A strict-correlation bound on the ground state of three electrons hopping on 10 sites of a honeycomb lattice

A finite lattice model has three spin-polarized electrons, at most one per site. Along two unit vectors at 60°, the sites are A (1,0), B (1,1), C (2,1), D (2,2), E (3,2), F (1,3), G (3,3), H (4,3), J (1,4), K (0,5):

  A
   B C
      D E
     F   G H
      J
     K

The Coulomb pair energy 100/r is rounded to w = 100, 58, 50, 38, 33, 29, 28, 25, 23, 22, 19 at squared distances r² = 1, 3, 4, 7, 9, 12, 13, 16, 19, 21, 27. A neutralizing background, −(3/10)Σ_j w_ij, gives the rounded site energies v = A −104, B −138, C −152, D −176, E −157, F −162, G −148, H −110, J −150, K −113. With n_i counting the particles on site i, the Hamiltonian is Ĥ = T + Σ v_i n_i + W, where W is the total repulsion and T hops with amplitude −t = −50 along the bonds AB, BC, CD, DE, DF, EG, FJ, GH, JK. E₀ is its lowest eigenvalue.

Bounds are rounded outwards (lower ones down, upper ones up). Gaps come from the printed numbers.

The pair energies are
    B   C   D   E   F   G   H   J   K
A 100  58  38  29  33  23  19  25  22
B     100  58  38  50  29  23  33  28
C         100  58  58  38  29  38  29
D             100 100  58  38  58  38
E                  58 100  58  50  33
F                      50  33 100  58
G                         100  58  38
H                              38  29
J                                 100

Upper bounds. Without hopping, the best configuration (list of occupied sites) is BEJ, with repulsion 38 + 33 + 50 = 121 and site energy −445, so E₀ ≤ −324. A trial vector from diagonalizing 120 states gives E₀ ≤ −546.96, with ⟨n⟩ = A 0.17, B 0.45, C 0.31, D 0.25, E 0.32, F 0.32, G 0.43, H 0.16, J 0.43, K 0.16. Gaps are relative to the 222.96 that hopping gains.

Lower bounds. For any potential u, Ĥ = (T + Σ (v_i + u_i) n_i) + (W − Σ u_i n_i). The first part describes free fermions, and is at least the sum of its lowest filled levels, which are rounded down here. The second is classical, and is at least its minimum over the 120 configurations.
1. Take u = 0. The filled levels sum to −265.36 − 216.72 − 210.49 = −692.57. The classical minimum is 70, at AHK. So E₀ ≥ −622.57 (gap 34%).
2. Take u = −v, which leaves bare hopping. The filled levels sum to −103.72 − 70.72 − 70.72 = −245.16. The classical minimum is 121 − 445 = −324, at BEJ. So E₀ ≥ −569.16 (gap 10%).
3. Take the mean field of the trial occupations, Σ_{j≠i} w_ij ⟨n_j⟩, rounded and shifted: u = (0, 5, 39, 70, 43, 49, 18, 5, 20, 8). The filled levels sum to −218.36 − 192.15 − 191.19 = −601.70. The classical minimum is 95 − 75 = 20, at ADH (tied with ADK). So E₀ ≥ −581.70 (gap 16%).
4. Maximize over u, which is Kohn–Sham theory with the strictly correlated functional, and round: u = (0, 26, 43, 69, 43, 53, 33, 7, 35, 12). The filled levels sum to −213.60 − 182.01 − 180.47 = −576.08. The classical minimum is 119 − 102 = 17, at ADG (tied with 11 others). So E₀ ≥ −559.08 (gap 5.4%).

Before u is rounded, mixtures of the free ground states and of the classical minima share one density, A 0.16, B 0.41, C 0.32, D 0.30, E 0.34, F 0.32, G 0.41, H 0.15, J 0.42, K 0.15 (uncertified; rounding makes them total 2.98). The determinant of the filled levels is itself a trial state, with energy at most −544.5. The gap of 12.12 has two sources: the trial vector lies 1.84 above step 4's sum of levels and 10.28 above its classical minimum. Eight of the vector's likeliest configurations are
configuration | repulsion W | Σu | W − Σu above its minimum | probability
BEJ | 38 + 33 + 50 = 121 | 104 | 0 | 0.067
BGJ | 29 + 33 + 58 = 120 | 94 | 9 | 0.066
BFG | 50 + 29 + 50 = 129 | 112 | 0 | 0.064
CGJ | 38 + 38 + 58 = 134 | 111 | 6 | 0.058
CFG | 58 + 38 + 50 = 146 | 129 | 0 | 0.045
BEF | 38 + 50 + 58 = 146 | 122 | 7 | 0.045
CEJ | 58 + 38 + 50 = 146 | 121 | 8 | 0.044
BDG | 58 + 29 + 58 = 145 | 128 | 0 | 0.028

Changing the hopping, with u optimized anew and each gap relative to that hopping's gain:
t | E₀ ≥, with u = 0 | E₀ ≥, best u | E₀ ≤ | gap
2 | −426.0 | −328.53 | −326.12 | 114%
5 | −430.8 | −341.15 | −335.70 | 47%
20 | −485.1 | −412.64 | −402.78 | 13%
50 | −622.6 | −559.08 | −546.96 | 5.4%
200 | −1350.8 | −1294.11 | −1280.27 | 1.4%